Quantum Max Cut on a graph with 8 vertices and 16 edges

On 8 qubits, hᵢⱼ = (1 − SWAPᵢⱼ)/2 projects on a singlet. Bound the top eigenvalue λ of Σ hᵢⱼ over the 16 edges 1–2, 1–4, 1–5, 2–3, 2–6, 3–4, 3–6, 3–8, 4–5, 4–7, 4–8, 5–6, 5–7, 6–7, 6–8, 7–8.

Bounds are rounded outwards (lower ones down, upper ones up). Percentages come from the printed bounds, and the share of λ that the matching achieves is rounded down.

Any state's score bounds λ from below. A maximum cut, {1,3,6,7} | {2,4,5,8}, misses 3–6, 4–5, 4–8, 6–7, and scores 12/2 as a product state. Singlets on the matching 1–5, 2–6, 3–8, 4–7 leave 1/4 on the other edges, and score 4 + 12/4 = 7.

From above, a star of d edges has Σh ≤ (d+1)/2, so the positive parts of 2⟨h⟩ − 1 form a fractional matching. Its dual, yᵢ + yⱼ ≥ 1 with y = 1/2 on every vertex, gives λ ≤ (16 + 4)/2 = 10.

Squares of Hermitian operators are nonnegative, and expand by h² = h and {hᵢⱼ, hᵢₖ} = (hᵢⱼ + hᵢₖ − hⱼₖ)/2. Images are under (1 2)(3 5)(4 6)(7 8).
  (7 − 4(h₁₂ + h₁₅) − 3h₁₄)² = 49 − 26(h₁₂ + h₁₅) − 21h₁₄ − 6(h₂₄ + h₄₅) − 8h₂₅, weight 17, 2 images
  (10 − 3(h₁₄ + h₄₅) − 5(h₃₄ + h₄₇) − 2h₄₈)² = 100 − 28.5(h₁₄ + h₄₅) − 42.5(h₃₄ + h₄₇) − 20h₄₈ − 7.5(h₁₃ + h₁₇ + h₃₅ + h₅₇) − 4.5h₁₅ − 3(h₁₈ + h₅₈) − 12.5h₃₇ − 5(h₃₈ + h₇₈), weight 9, 2 images
  (7 − 3(h₁₅ + h₄₅ + h₅₆ + h₅₇))² = 49 − 19.5(h₁₅ + h₄₅ + h₅₆ + h₅₇) − 4.5(h₁₄ + h₁₆ + h₁₇ + h₄₆ + h₄₇ + h₆₇), weight 9, 2 images
  (9 − 5(h₃₈ + h₇₈) − 4(h₄₈ + h₆₈))² = 81 − 32.5(h₃₈ + h₇₈) − 28(h₄₈ + h₆₈) − 10(h₃₄ + h₃₆ + h₄₇ + h₆₇) − 12.5h₃₇ − 8h₄₆, weight 12, 2 images
  (3 − 2(h₁₄ + h₁₅ + h₄₅))² = 9 − 6(h₁₄ + h₁₅ + h₄₅), weight 38, 2 images
  (3 − 2(h₃₄ + h₃₈ + h₄₈))² = 9 − 6(h₃₄ + h₃₈ + h₄₈), weight 34, 2 images
The weighted sum is ≥ 0, with constant 2×17×49 + 2×9×100 + 2×9×49 + 2×12×81 + 2×38×9 + 2×34×9 = 7588. Dropping non-edges, each coefficient of −h should reach 882:
  1–2: 2×17×26 = 884
  1–4, 2–6: 17×21 + 9×28.5 + 9×4.5 + 38×6 = 882
  1–5, 2–3: 17×26 + 9×4.5 + 9×19.5 + 38×6 = 886
  3–4, 5–6: 9×42.5 + 9×19.5 + 12×10 + 34×6 = 882
  3–6, 4–5: 17×6 + 9×28.5 + 9×19.5 + 12×10 + 38×6 = 882
  3–8, 5–7: 9×5 + 9×7.5 + 9×19.5 + 12×32.5 + 34×6 = 882
  4–7, 6–8: 9×42.5 + 9×4.5 + 12×10 + 12×28 = 879, short by 3 each
  4–8, 6–7: 9×20 + 9×4.5 + 12×28 + 12×10 + 34×6 = 880.5, short by 1.5 each
  7–8: 2×9×5 + 2×12×32.5 = 870, short by 12
Since h ≤ 1, λ ≤ (7588 + 21)/882 < 8.6270.

Diagonalization certifies 8.13299 ≤ λ ≤ 8.13300. Measured from the lower end, the stars are 23% off and these squares 6.1%. At level k of a hierarchy, a semidefinite program finds the best sum of squares of degree-k polynomials in Paulis or swaps:
  Pauli level 1 (16 moments): λ ≤ 10.5797, 30% off
  swap level 1 (130 moments): λ ≤ 8.1970, 0.79% off
  Pauli level 2 (130 moments): λ ≤ 8.1466, 0.17% off
  swap level 1 plus products of two edges (363 moments, 0.4 s): λ ≤ 8.13300, <0.001% off

Uncertified ⟨h⟩ at swap level 1 (in brackets, the top eigenstate), for one edge of each symmetry class: 0.75 (0.76) on 1–2, 0.50 (0.50) on 1–4, 0.60 (0.57) on 1–5, 0.70 (0.70) on 3–4, 0.28 (0.28) on 3–6, 0.53 (0.53) on 3–8, 0.60 (0.58) on 4–7, 0.18 (0.17) on 4–8, 0.68 (0.70) on 7–8.

Total spin 4 scores 0. For each lower total spin S, the top eigenvalue, and its bound from swap level 1 with ⟨hS²⟩ = S(S+1)⟨h⟩ imposed:
  S = 3, irrep [7,1], dimension 8 − 1 = 7: x/2 ≈ 3.452, where x³ − 14x² + 60x − 76 = 0; bound 3.452
  S = 2, irrep [6,2], dimension 28 − 8 = 20: 6.063; bound 6.086
  S = 1, irrep [5,3], dimension 56 − 28 = 28: 7.355; bound 7.488
  S = 0, irrep [4,4], dimension 70 − 56 = 14: 8.133; bound 8.181
Only S = 0 has a bound reaching λ.

By the printed squares alone, the matching achieves 7/8.6270 ≥ 81.1% of λ.